Using the spin of an open shell in a 2-RDM bound: 7 electrons in 6 orbitals of the radical cation of N-methylacetamide

C₃H₇NO⁺, the radical cation of N-methylacetamide (SMILES CNC(C)=O, with its heavy atoms numbered from the left). Bond lengths in Å: C3–O 1.20; N–H9 1.02. We keep 7 electrons in 6 atom-centred combinations of ROHF/6-31G orbitals of the doublet, and freeze the other 32. They are 1 = sp(N→H9), 2 = s(H9), 3 = sp(O), 4 = p(C3), 5 = p(O), 6 = p(N).

H = Σ h_pq E_pq + ½ Σ (pq|rs)(E_pq E_rs − δ_qr E_ps), where E_pq = a_p†a_q + b_p†b_q, and a and b annihilate up and down electrons. Our bounds are for this finite model, defined by these rounded integrals, with h_pq = h_qp, (pq|rs) = (qp|rs) = (rs|pq) and all others zero. Repulsion integrals under 2 were replaced by their mean field. All energies are in millihartree.
h11 = −3214, h22 = −2269, h33 = −3580, h44 = −2532, h55 = −3234, h66 = −2828, h12 = −442, h13 = −9, h14 = −10, h15 = 2, h16 = −8, h23 = 9, h25 = 1, h26 = 7, h34 = −1, h35 = 1, h36 = 6, h45 = −140, h46 = −82, h56 = −25
(11|11) = 955, (11|22) = 531, (11|33) = 195, (11|44) = 319, (11|55) = 210, (11|66) = 684, (22|22) = 809, (22|33) = 151, (22|44) = 233, (22|55) = 161, (22|66) = 391, (33|33) = 888, (33|44) = 326, (33|55) = 753, (33|66) = 202, (44|44) = 653, (44|55) = 372, (44|66) = 321, (55|55) = 813, (55|66) = 218, (66|66) = 659
(12|12) = 17, (16|16) = 73, (26|26) = 5, (34|34) = 4, (35|35) = 118, (45|45) = 5, (46|46) = 3
(11|45) = −5, (11|46) = −14, (11|56) = 8, (22|12) = 35, (22|16) = −2, (22|23) = −3, (22|26) = −9, (22|45) = −3, (22|46) = −4, (22|56) = 2, (33|12) = −3, (33|13) = −5, (33|16) = −2, (33|45) = −19, (33|46) = −5, (33|56) = 10, (44|12) = −2, (44|13) = 4, (44|16) = −4, (44|45) = −7, (44|46) = −8, (44|56) = 2, (55|12) = −3, (55|16) = −2, (55|45) = −12, (55|46) = −6, (55|56) = 11, (66|12) = −13, (66|13) = 2, (66|16) = 8, (66|26) = 3, (66|45) = −4, (66|46) = −9, (66|56) = 7
(14|16) = −5, (16|26) = 4, (34|35) = −10, (35|36) = 2

How cheaply can we narrow the window on the energy E of the lowest doublet, and how much comes from its spin alone? The variational 2-RDM (two-electron reduced density matrix) lower bound, or bootstrap, is a semidefinite program. Its unknowns are the one- and two-body moments (expectation values), and it minimizes ⟨H⟩ under conditions that the true state meets. The moments that it finds, the minimizer, need not be those of any state. They can be taken real, and averaged over spin rotations. For an open shell, averaging over rotations makes the program smaller but the bound weaker. We start with the sum rules ⟨N⟩ = 7, ⟨E_pq N⟩ = 7⟨E_pq⟩ and ⟨S²⟩ = ¾, and with ⟨O†O⟩ ≥ 0 for every O that removes two electrons (the P condition), adds two (Q) or moves one (G). Our plan from the start is to take the state with Sz = S in place of the average over rotations. In the first step we compare that with some cheap conditions, and then we set a target for the gap. At each later step we try further conditions, going on to larger ones, up to a limit, if none gains much. We shortlist them by their results, and from that list keep the cheapest that meets the target, or else the cheapest that gains at least half as much as the best.

For orbital 1, say, α1 = a1†a1, β1 = b1†b1, α1′ = 1 − α1, n1 = E11, q1 = n1 − 1, and S1 is its spin. A configuration lists the number of electrons in each orbital. The upper bound comes from a trial state, here the lowest doublet eigenvector, at −14907.211. Its main configurations, with their weights rounded down, are 112111 32.7%, 202111 24.7%, 112021 10.7%, 202021 8.5%, 022111 4.8%, 112201 3.6%. Numbers are computed in floating point unless they are called proved. Proved bounds are rounded outwards. Unproved energies and gains can be off by 1 in their last digit, as we round them so that they add up. Working uses the printed numbers, an expectation value given without working uses the unrounded moments, and a 0 may be a small number rounded.

Step 1. P, Q and G give −14912.513, which leaves a gap of 5.302. We show a few of the moments, rounded, in units of 10⁻⁴. We mostly pick ones that differ a lot from the trial state's, or that a test below depends on.
moment | meaning | trial state | minimizer
q2q6 | excess electrons in s(H9) times excess electrons in p(N) | 14 | 78
S1·S2 | spin correlation of sp(N→H9) and s(H9) | −3908 | −3956
S1·S6 | spin correlation of sp(N→H9) and p(N) | 243 | 433
S2·S4 | spin correlation of s(H9) and p(C3) | 47 | 117
S2·S6 | spin correlation of s(H9) and p(N) | −262 | −447
E64 | an electron from p(C3) to p(N) | 3726 | 3881
E61² | a pair from sp(N→H9) to p(N) | −23 | −130
Against the trial state, the minimizer changes the terms of H that move no electrons by −4.97. Among the others, it saves most on moving an electron from p(C3) to p(N) (−3.96).

To find the numbered tests, we scan thousands of simple inequalities and equations at the minimizer, and pick a few that it breaks, favouring short ones with a large estimated gain.

(1) X = α1 + α2 + β4 − β1 − β2 takes integer values, so X(X − 1) ≥ 0.
⟨½X(X − 1)⟩ = ⟨β1 + β2 − α1β1 + α1α2 − β1α2 − α1β2 + β1β2 + α1β4 − β1β4 − α2β2 + α2β4 − β2β4⟩ = 6584 + 3418 − 3945 + 5 − 2642 − 2642 + 5 + 2788 − 2725 − 774 + 1375 − 1453 = −6, which is impossible. The trial state gives 32. Mixing in 6/38 ≈ 16% of the trial state would repair it, so alone it can close at most that much of the gap.

Erdahl's T2 condition is ⟨O†O + OO†⟩ ≥ 0 for any sum O of products of a creator followed by two annihilators. The three-body terms cancel.
(2) This tests the spins and occupations of sp(N→H9), s(H9) and p(N) with the T2 operators u = a6†a1a2, v = b6†b1a2 and w = b2†a2b4, writing (u,v) for ⟨u†v + vu†⟩.
(u,u) = ⟨α1α2α6′ + α1′α2′α6⟩ = ⟨α6 + α1α2 − α1α6 − α2α6⟩ = 5136 + 5 − 3482 − 1648 = 11
(v,v) = ⟨β1α2β6′ + β1′α2′β6⟩ = ⟨β6 + β1α2 − β1β6 − α2β6⟩ = 5136 + 2642 − 3482 − 1946 = 2350
(w,w) = ⟨α2β2′β4 + α2′β2β4′⟩ = ⟨β2 − α2β2 + α2β4 − β2β4⟩ = 3418 − 774 + 1375 − 1453 = 2566
(u,v) = ⟨a1†b6†b1a6⟩ = −289
(u,w) = ⟨−a6†b4†b2a1⟩ = −122
(v,w) = ⟨b4†b6†b2b1⟩ = 12
For O = 18u + 2v + w, (O,O) = 324(11) + 4(2350) + 2566 + 72(−289) + 36(−122) + 4(12) = −9622, which is impossible. The trial state gives 5318. So alone it can close at most 9622/14940 ≈ 64% of the gap.

T1 is like T2, but for products of three annihilators. T2′ extends T2 by letting each of its two squares add its own single annihilators, on any of the same orbitals, to O. Three sets in braces give the orbitals for each of O's three factors. We can ask that a few orbitals have a positive reduced density matrix, with only the electron numbers and spins that the other orbitals can complete. Its higher moments are new unknowns, shared with any other condition on those orbitals.
A condition's cost is its number of Lagrange multipliers: one for an equation or inequality, and r(r + 1)/2 for each spin block with r rows, which makes 2034 for P, Q and G. Its least eigenvalue is that of its matrix at the current minimizer, in the moments' units, with a row for each distinct product of operators. Its gain is the rise in the bound when we add it and solve again. A density matrix has a row for each allowed state. Higher moments are chosen to make the least eigenvalue as large as possible, even where kept conditions share them.
Instead of averaging over rotations, we can take the member |ψ⟩ of the multiplet with Sz = S. Its up and down moments are then separate unknowns, the sum rules say that N↑ − 4, N↓ − 3 and S₊ = Σ a_p†b_p annihilate it, and each block has one change in Sz instead of one spin.
To search for good orbitals for a type of condition, we estimate the gains of many choices, solve with up to three of the most promising, and list the best. Other candidates may just take the orbitals of a numbered test. In all we solve with 13 conditions, and list 9.
condition | cost | least eigenvalue | gain
(2) alone | 1 | – | 0.640
(1) alone | 1 | – | 0.019
T2 on {2,6}†{2}{1,4} | 46 | −38 | 0.794
T1 on {1,2}{2,4}{1,2,6} | 101 | −42 | 2.191
density matrix of {1,2,4} | 104 | −2.0 | 0.211
density matrix of {1,2,6} | 104 | −4.5 | 2.231
density matrices of {1,2,4}, {1,2,6} and {4,5,6} | 312 | −6.4 | 3.851
T2′ on {2,4,6}†{1,2}{1,6} | 480 | −43 | 1.940
P, Q and G for Sz = S | 5772 | – | 3.983
Taking Sz = S gains most in this table, but we put a low cap on the others' cost. Adding all of T1 instead would gain 4.311 at a cost of 2695. As planned, we take Sz = S from now on, and the gap falls to 1.319. We set a target of 0.15.

Step 2.
moment | meaning | trial state | minimizer
α5 − β5 | spin density of p(O) | 2693 | 2814
α6 − β6 | spin density of p(N) | 8504 | 8438
S1·S6 | spin correlation of sp(N→H9) and p(N) | 243 | 279
S4·S6 | spin correlation of p(C3) and p(N) | −1441 | −1519
E64 | an electron from p(C3) to p(N) | 3726 | 3797

The negative eigenvalues of the whole T1 matrix, over spin orbitals, add up to −310 in those units, with most weight on products of the orbitals 126 (13%), 146 (7%), 256 (6%) and 156 (6%). Those of T2 add up to −1594, led by 1†12 (4%), 6†12 (4%), 2†12 (4%) and 1†16 (3%).

(3) This tests the spins and occupations of sp(N→H9), s(H9) and p(N) with the T1 operators u = a1a2b6 and v = b1a2a6.
(u,u) = ⟨α1α2β6 + α1′α2′β6′⟩ = ⟨1 − α1 − α2 − β6 + α1α2 + α1β6 + α2β6⟩ = 10000 − 6767 − 3244 − 908 + 12 + 533 + 379 = 5
(v,v) = ⟨β1α2α6 + β1′α2′α6′⟩ = ⟨1 − β1 − α2 − α6 + β1α2 + β1α6 + α2α6⟩ = 10000 − 6423 − 3244 − 9346 + 2457 + 5952 + 3017 = 2413
(u,v) = ⟨−a1†b6†b1a6⟩ = 176
For O = 13u − v, (O,O) = 169(5) + 2413 − 26(176) = −1318, which is impossible. The trial state gives 384.

(4) In a doublet, the spins of sp(N→H9) and s(H9) are correlated equally along every axis, since 3 S1z S2z − S1·S2 has spin 2, which can't couple ½ to ½.
⟨3 S1z S2z − S1·S2⟩ = ⟨½ α1α2 − ½ β1α2 − ½ α1β2 + a1†b2†b1a2 + ½ β1β2⟩ = ½(12) − ½(2457) − ½(2793) + 2615 + ½(2) = −3, which is impossible.

Braces limit O to some orbitals. Spin-resolved P, Q and G count only the part of O|ψ⟩ whose spin equals its Sz = M ≥ 0. With O′ = [S₊, O] and O″ = [S₊, O′], its squared norm is ⟨O†O⟩ − ⟨O′†O′⟩/(2M + 2) + ⟨O″†O″⟩/(2(2M + 2)(2M + 3)). The quadrupole sum rules say that all two-body operators of spin 2 have zero expectation in a doublet.
We solve with 14 conditions, and list 10.
condition | cost | least eigenvalue | gain
T1 on {1,2,6} | 92 | −10 | 0.323
T2 on {1,2} | 116 | −0.01 | 0.000
(3) for every choice of orbitals | 120 | – | 0.106
quadrupole sum rules | 120 | – | 0.155
T1 on {6}{2,4}{1,4,6} | 168 | −14 | 0.368
T2′ on {1,2} | 216 | −0.16 | 0.000
density matrices of {1,2,6}, {1,4,6} and {2,4,6} | 654 | – | 0.841
spin-resolved P | 786 | −12 | 0.019
spin-resolved Q | 786 | −6.7 | 0.070
spin-resolved G | 3294 | −17 | 0.334
We keep the density matrices of {1,2,6}, {1,4,6} and {2,4,6}, and the gap falls to 0.478.

Step 3. The unit is now 10⁻⁵.
moment | meaning | trial state | minimizer
α1 − β1 | spin density of sp(N→H9) | 3455 | 3628
α2 − β2 | spin density of s(H9) | −3169 | −3341
S1·S5 | spin correlation of sp(N→H9) and p(O) | 470 | 557
S2·S5 | spin correlation of s(H9) and p(O) | −447 | −564
E64 | an electron from p(C3) to p(N) | 37258 | 37377

The negative eigenvalues of T1 add up to −3565, led by 145 (10%), 155 (9%), 245 (8%) and 144 (8%). Those of T2 add up to −19927, led by 4†15 (4%), 4†25 (4%), 5†24 (4%) and 5†14 (4%).

(5) In a doublet, the spins of p(C3) and p(O) are correlated equally along every axis, since S4·S5 − 3 S4z S5z has spin 2, which can't couple ½ to ½.
⟨S4·S5 − 3 S4z S5z⟩ = ⟨−½ α4α5 + ½ β4α5 + ½ α4β5 − a4†b5†b4a5 − ½ β4β5⟩ = −½(6224) + ½(40832) + ½(22947) − 28750 − ½(84) = −14.5, which is impossible.

We solve with 19 conditions, and list 12. From a long list like this one we also drop some at random, but never the best of all.
condition | cost | least eigenvalue | gain
T2 on {1,2} | 116 | 33 | 0.000
quadrupole sum rules | 120 | – | 0.048
T1 on {1}{6}{1,2,3,4} | 122 | −12 | 0.052
T1 on {6}{2,4}{1,4,6} | 168 | −37 | 0.027
T2′ on {1,2} | 216 | 11 | 0.000
T1 on {1,2,4,6} | 620 | −64 | 0.095
spin-resolved P | 786 | −77 | 0.010
spin-resolved Q | 786 | −30 | 0.008
density matrices of {1,2,3}, {1,2,4}, {2,3,6} and {4,5,6} | 872 | – | 0.139
T2 on {1,2,4}†{4,5,6}{4,5,6} | 1422 | −399 | 0.067
T1 on {1,2}{2,4,5,6}{2,4,5,6} | 1496 | −427 | 0.181
spin-resolved G | 3294 | −139 | 0.061
The last addition has cut the gain of T1 on {6}{2,4}{1,4,6} from 0.368 to 0.027. We keep T1 on {1,2,4,6}, and the gap falls to 0.383.

Step 4.
moment | meaning | trial state | minimizer
α5 − β5 | spin density of p(O) | 26930 | 27043
α6 − β6 | spin density of p(N) | 85036 | 84930
S1·S4 | spin correlation of sp(N→H9) and p(C3) | −510 | −608
S2·S4 | spin correlation of s(H9) and p(C3) | 468 | 570
E64 | an electron from p(C3) to p(N) | 37258 | 37363
Against the trial state, the minimizer changes the terms of H that move no electrons by −0.36. Among the others, it saves most on moving an electron from p(C3) to p(N) (−0.28).

The negative eigenvalues of T1 add up to −3286, led by 145 (11%), 155 (11%), 245 (9%) and 144 (8%). Those of T2 add up to −19594, led by 4†15 (5%), 5†24 (5%), 4†25 (5%) and 5†14 (5%).

(6) In a doublet, the spins of sp(N→H9) and s(H9) are correlated equally along every axis, since S1·S2 − 3 S1z S2z has spin 2, which can't couple ½ to ½.
⟨S1·S2 − 3 S1z S2z⟩ = ⟨−½ α1α2 + ½ β1α2 + ½ α1β2 − a1†b2†b1a2 − ½ β1β2⟩ = −½(190) + ½(24511) + ½(27845) − 26075 − ½(27) = −5.5, which is impossible.

We solve with 19 conditions, and list 12.
condition | cost | least eigenvalue | gain
T1 on {1,2,3} | 92 | −63 | 0.008
T2 on {1,2} | 116 | 33 | 0.000
quadrupole sum rules | 120 | – | 0.033
T2′ on {1,2} | 216 | 10 | 0.000
spin-resolved P | 786 | −37 | 0.005
spin-resolved Q | 786 | −21 | 0.008
density matrices of {1,2,3}, {1,3,6}, {2,3,6} and {4,5,6} | 872 | – | 0.038
T1 on {1,2}{2,4,5,6}{2,4,5,6} | 1496 | −443 | 0.103
T2′ on {1,2,3} | 1896 | −51 | 0.006
T1 on {1,2,4,5,6} | 2660 | −443 | 0.144
spin-resolved G | 3294 | −112 | 0.055
T2′ on {1,4,5}†{4,5}{1,2,5} | 3432 | −338 | 0.061
We keep T1 on {1,2}{2,4,5,6}{2,4,5,6}, and the gap falls to 0.280.

Step 5.
moment | meaning | trial state | minimizer
α5 − β5 | spin density of p(O) | 26930 | 27053
α6 − β6 | spin density of p(N) | 85036 | 84935
S2·S4 | spin correlation of s(H9) and p(C3) | 468 | 577
S2·S5 | spin correlation of s(H9) and p(O) | −447 | −567
E64 | an electron from p(C3) to p(N) | 37258 | 37363

The negative eigenvalues of T1 add up to −613, led by 123 (12%), 223 (12%), 126 (8%) and 456 (7%). Those of T2 add up to −3778, led by 1†23 (6%), 2†12 (4%), 1†12 (4%) and 2†23 (3%).

(7) In a doublet, the spins of p(O) and p(N) are correlated equally along every axis, since 3 S5z S6z − S5·S6 has spin 2, which can't couple ½ to ½.
⟨3 S5z S6z − S5·S6⟩ = ⟨½ α5α6 − ½ β5α6 − ½ α5β6 + a5†b6†b5a6 + ½ β5β6⟩ = ½(64595) − ½(42351) − ½(7906) + (−7232) + ½(95) = −15.5, which is impossible.

We solve with 12 conditions, and list 10.
condition | cost | least eigenvalue | gain
T2 on {1,2} | 116 | 33 | 0.000
quadrupole sum rules | 120 | – | 0.028
spin-resolved Q | 786 | −8.0 | 0.007
spin-resolved P | 786 | −10 | 0.002
density matrices of {1,2,3}, {1,3,6}, {2,3,6} and {4,5,6} | 872 | – | 0.028
T2′ on {1,2,3} | 1896 | −43 | 0.004
T1 on {1,2,4,5,6} | 2660 | −40 | 0.041
spin-resolved G | 3294 | −49 | 0.027
T2′ on {1,2,3,4,5,6}†{1,2}{1,2,3} | 6504 | −57 | 0.023
all of T1 | 8610 | −65 | 0.171
We keep all of T1, and the gap falls to 0.109.

That meets the target. All three spin-resolved conditions and the quadrupole sum rules, in place of our additions, would leave 0.847. Leaving out each addition in turn would lose 0.036, 0.000, 0.000 and 0.171. So T1 on {1,2}{2,4,5,6}{2,4,5,6}, the costliest that the target can spare, could now be dropped, which would save 1496 and leave a gap of 0.109. For comparison, P, Q and G for Sz = S would leave 0.145 with all of T1 at a cost of 8610, or 0.007 with all of T2′ at a cost of 109632.

For the conditions that we kept, the Lagrange multipliers write H as a constant plus terms with nonnegative expectation values (a sum-of-squares certificate, too long to print). Rounding them and the trial state, checking in exact arithmetic and rounding the result outwards proves −14907.321 ≤ E ≤ −14907.210.
Evaluating the certificate in the trial state shows where the remaining gap is, rounded so as to add up: 0.001 in P, 0.005 in Q, 0.048 in G, 0.013 in the density matrices of {1,2,6}, {1,4,6} and {2,4,6} and 0.042 in all of T1. The other conditions have under 0.001 each.